Grand potential of free fermions on the star (3.12.12) lattice with two types of bond at T = 1/4

The infinite star (3.12.12) lattice has sites A to F in each cell (r₁,r₂). With a bare letter meaning cell 0, the bonds of type 1 are the translates of A–B, A–C, B–C, D–E, D–F and E–F; those of type 2 are the translates of A–F(0,−1), B–E(−1,0) and C–D. Spinless fermions hop with the one-particle matrix h, whose elements are −1 on type 1 and −2 on type 2, at zero chemical potential. With Boltzmann's constant 1, bound W = −T ln 2 − Ω, where Ω is the grand potential per site.

Bounds are rounded outwards (lower ones down, upper ones up), and the gaps between them come from the printed numbers.

Over h's eigenvalues ε, Ω = ⟨ε⟩/2 − T⟨ln 2cosh(ε/2T)⟩. So W is the mean of g(x) = (1/4) ln cosh(2√x) over the spectrum of x = h². As a sum of T ln(1 + x/ν²) over Matsubara frequencies ν, g has derivatives of alternating sign. The largest absolute row sum of h is 4, so x ≤ 16.

Summing the squares in a row of hᵏ gives the diagonal of h²ᵏ.
h²: 2² + 2×1² = 6; h⁴: 6² + 4×2² + 2×1² = 54; h⁶: 16² + 2×11² + 2×4² + 9×2² = 566; h⁸: 54² + 4×26² + 2×17² + 8² + 14×4² = 6486.

For k = 0, 1, …, the moments mₖ = ⟨xᵏ⟩ begin 1, 6, 54, 566, 6486, 79286, 1017814, 13560630. The means of (16 − x)xᵏ begin 10, 42, 298, 2570, 24490, 250762.

A Gauss, Radau or Lobatto rule replaces the spectrum by a few weighted nodes with the same moments up to order K, fixing none, one or both ends of x's range as nodes. The others are the roots of a polynomial that is orthogonal under the weight which vanishes at those ends. The rule integrates a Hermite interpolant of g, whose remainder has one sign, so rules with a node at 0 give lower bounds and the others upper bounds.
K = 1: Lobatto gives (5/8) g(0) + (3/8) g(16), so W ≥ 0.685.
   Gauss gives g(6), so W ≤ 1.052.
K = 2: Radau gives (1/3) g(0) + (2/3) g(9), so W ≥ 0.884.
   Radau gives (50/59) g(21/5) + (9/59) g(16) ≈ 0.722 + 0.279, so W ≤ 1.001.
K = 3: Lobatto gives (38/149) g(0) + 0.6648 g(149/21) + (15/187) g(16) ≈ 0 + 0.7702 + 0.1465, so W ≥ 0.916.
   Gauss, from the roots of 9x² − 121x + 240, gives 0.58391 g(2.4185) + 0.41609 g(11.026) ≈ 0.353 + 0.619, so W ≤ 0.972.
K = 4: Radau, from the roots of 15x² − 261x + 934, gives (89/467) g(0) + 0.5469 g(5.036) + 0.26251 g(12.364) ≈ 0 + 0.5189 + 0.4160, so W ≥ 0.934.
   Radau, from the roots of 19x² − 206x + 299, gives 0.46606 g((103 − 8√77)/19) + 0.48627 g((103 + 8√77)/19) + (89/1867) g(16) ≈ 0.226 + 0.650 + 0.087, so W ≤ 0.963.
K = 5: Lobatto, from the roots of 299x² − 4105x + 10830, gives (781/5415) g(0) + 0.4408 g(3.563) + 0.3788 g(10.17) + 0.03614 g(16) ≈ 0 + 0.340 + 0.538 + 0.066, so W ≥ 0.944.
   Gauss, from the roots of 89x³ − 2019x² + 11866x − 12544, gives 0.3935 g(1.348) + 0.4678 g(7.626) + 0.1387 g(13.71) ≈ 0.161 + 0.565 + 0.233, so W ≤ 0.959.
K = 6: Radau, from the roots of 392x³ − 9867x² + 69217x − 115918, gives 0.09974 g(0) + 0.37217 g(2.4428) + 0.42408 g(8.5201) + 0.1040 g(14.21) ≈ 0 + 0.2265 + 0.5454 + 0.1780, so W ≥ 0.9499.
   Radau, from the roots of 781x³ − 15249x² + 77366x − 71234, gives 0.3559233 g(1.17757) + 0.4058164 g(6.58488) + 0.2132264 g(11.7625) + 0.02503389 g(16) ≈ 0.1326 + 0.4504 + 0.3287 + 0.0457, so W ≤ 0.9574.

Gaps are relative to the last row's midpoint, W ≈ 0.955, and some odd K are skipped.
K | W ≥ | W ≤ | gap/W
6 | 0.9499 | 0.9574 | 0.79%
7 | 0.9524 | 0.9566 | 0.44%
8 | 0.9539 | 0.9562 | 0.24%
10 | 0.95497 | 0.95570 | 0.076%
12 | 0.95523 | 0.95551 | 0.029%
14 | 0.95532 | 0.95544 | 0.013%
16 | 0.955347 | 0.955389 | 0.0044%
18 | 0.955358 | 0.955376 | 0.0019%
20 | 0.9553643 | 0.9553711 | 0.00071%
These rules and 20 exact moments took 0.3 s. The high-temperature series begins 3 − 18 + 9056/45 − 294032/105 ≈ −2614, with growing terms. At K = 8, knowing only x ≤ 32 gives W ≤ 0.9564, and having no ceiling W ≤ 0.9566, which multiply the gap by 1.1 and 1.2.

The derivatives of ½√x tanh(√x/2T) and of √x alternate too. At K = 20, the first gives the energy −1.119884 ≤ ⟨H − μN⟩ ≤ −1.119832 per site, hence for the entropy s = (⟨H − μN⟩ − Ω)/T, 0.03506 ≤ s ≤ 0.03531. The second gives −1.12619 ≤ Ω ≤ −1.12520 at T = 0.